Barta's bound for the XXZ model on a polyhedron of 20 triangles and 5 quadrilaterals

For 17 spins 1/2, H = Σ (−SᵢˣSⱼˣ − SᵢʸSⱼʸ + 2 SᵢᶻSⱼᶻ) over 40 bonds: the path 1–2–…–17, 1–4, 1–5, 2–6, 2–8, 2–10, 3–11, 4–11, 4–12, 4–17, 5–7, 5–16, 5–17, 7–9, 7–14, 7–16, 9–11, 9–13, 9–14, 11–13, 12–15, 12–17, 13–15, 14–16, 15–17. Bound the lowest energy E with total Sᶻ = 1/2, and the step from E to the lowest energy with Sᶻ = 3/2.

Bounds are rounded outwards (lower ones down, upper ones up) unless marked “about”, and the stars' minima are rounded down. Errors and the step's range come from the printed bounds.

Every exchange element is −1/2, though the graph has odd loops, so E ≥ min Hψ/ψ for any ψ > 0 on the 24,310 configurations with 8 spins down. If a counts antiparallel bonds, ψ = 1 has Hψ/ψ = 20 − 1.5a. As a is at most 29 and averages 40×2×8×9/(17×16) = 360/17, −23.5 ≤ E ≤ −11.764.

Take ψ = tᵃ with t = 1.3. Exchanging an antiparallel bond's spins adds −½t^(the change in a) to the diagonal energy. The worst configuration at each a:
a | configurations | down spins of the worst | Hψ/ψ
29 | 5 | {2,4,5,7,9,11,12,15} | −9 − ½(2 + 10t⁻¹ + 2t⁻² + 8t⁻³ + 2t⁻⁴ + 5t⁻⁶) ≥ −17.127
28 | 55 | {2,4,5,7,9,12,13,16} | −8 − ½(3 + 10t⁻¹ + 6t⁻² + 4t⁻³ + 2t⁻⁴ + 3t⁻⁶) ≥ −16.693
27 | 255 | {2,4,5,7,9,11,12,14} | −7 − ½(2t² + 2t + 2 + 12t⁻¹ + 2t⁻² + 2t⁻³ + 5t⁻⁶) ≥ −17.171
26 | 710 | {2,4,5,7,9,12,13,14} | −6 − ½(3t² + 3t + 3 + 8t⁻¹ + t⁻² + 3t⁻³ + 2t⁻⁴ + 3t⁻⁶) ≥ −16.702
25 | 1525 | {2,4,5,7,9,11,12,13} | −5 − ½(2t⁴ + 2t² + 6t + 6t⁻¹ + 4t⁻³ + 5t⁻⁶) ≥ −17.183
24 | 2440 | {1,2,6,9,11,12,14,15} | −4 − ½(2t³ + 4t² + 4t + 4 + 2t⁻¹ + t⁻² + 2t⁻³ + 3t⁻⁴ + 2t⁻⁵) ≥ −16.492
23 | 3105 | {3…7,9,11,15} | −3 − ½(2t⁴ + 12t + 4t⁻¹ + 5t⁻⁴) ≥ −16.070
22 | 3630 | {1,4,6,7,9,11,12,14} | −2 − ½(2t³ + 6t² + 6t + 2 + 4t⁻¹ + 2t⁻²) ≥ −16.298
21 | 3375 | {1,4,5,7,9,11,12,14} | −1 − ½(t⁶ + 2t³ + 2t² + 10t + 2 + 2t⁻¹ + 2t⁻²) ≥ −16.162
20 | 2875 | {4…8,11,12,13} | −½(2t⁴ + 4t³ + 4t² + 6t + 2 + 2t⁻¹) ≥ −16.300
19 | 2345 | {4,5,6,7,9,11,12,13} | 1 − ½(t⁶ + 2t⁴ + 4t³ + 2t² + 10t) ≥ −16.854
18 | 1630 | {1,2,3,6,12,13,14,15} | 2 − ½(t⁵ + 4t⁴ + 6t³ + 2t² + 5t) ≥ −17.100
17 | 1045 | {2,3,6,8,11,12,13,15} | 3 − ½(t⁵ + 4t⁴ + 5t³ + 5t² + 2t) ≥ −15.587
16 | 615 | {1,2,12…17} | 4 − ½(6t⁵ + 4t³ + 2t + 4) ≥ −14.833
15 | 345 | {2,3,6,10,11,12,13,15} | 5 − ½(2t⁵ + 7t⁴ + 4t³ + 2t²) ≥ −14.794
14 | 205 | {1,9…15} | 6 − ½(t⁶ + 3t⁵ + 6t⁴ + 2t³ + 1 + t⁻¹) ≥ −13.633
13 | 95 | {3,4,9,11…15} | 7 − ½(2t⁶ + 2t⁵ + 4t⁴ + 2t³ + t² + 2t) ≥ −11.594
12 | 50 | {7,8,9,12…16} | 8 − ½(2t⁶ + 5t⁵ + 2t⁴ + t² + t + 1) ≥ −10.961
11 | 5 | {1…8} | 9 − ½(t⁶ + 6t⁵ + 2t⁴ + 2t³) ≥ −9.606
So E ≥ −17.183. Raising t worsens the row a = 25, and lowering it a = 27. Numerically, those values of a hold 19% and 15% of the true state's weight.

For comparison, a star of d bonds with Sᶻ = m has its lowest level at −Δ/4 − ½√((d+1)²/4 + (Δ² − 1)m²) if |m| ≤ (d − 1)/2, where Δ = 2 is the zz coupling. Its polarized states, at Δd/4, lie higher. H is half the sum of the stars of 3, 5 and 6 bonds around every site, with the minima −0.5 − ½√(2² + 3×1²), −0.5 − ½√(3² + 3×2²) and −0.5 − ½√(3.5² + 3×2.5²), so E ≥ ½(−5×1.823 − 7×2.792 − 5×3.284) = −22.5395.

The eigenvector certifies −15.11062 ≤ E ≤ −15.11061. Barta's and Rayleigh's bounds, each optimized, with parameters counted after symmetry and errors relative to that upper end:
  tᵃ (1 parameter): −17.175 (14%) and −14.905 (1.4%)
  a factor per bond and site (10 parameters, 0.2 s): −16.169 (7.0%) and −15.015 (0.63%)
  + pairs at distance 2 (20 parameters, 0.5 s): −15.916 (5.3%) and −15.071 (0.26%)
  + all pairs (21 parameters, 0.3 s): −15.862 (5.0%) and −15.074 (0.24%)
Rayleigh's best t is about 1.403, and at its unrounded value Barta's bound is about −22.2.

With 7 spins down, such functions give [−15.642, −14.728]. So by them alone the step lies between −15.642 + 15.074 = −0.568 and −14.728 + 15.862 = 1.134, which doesn't even show its sign. That sector's eigenvector certifies [−14.81138, −14.81137], and the two eigenvectors narrow the difference to [0.29923, 0.29925].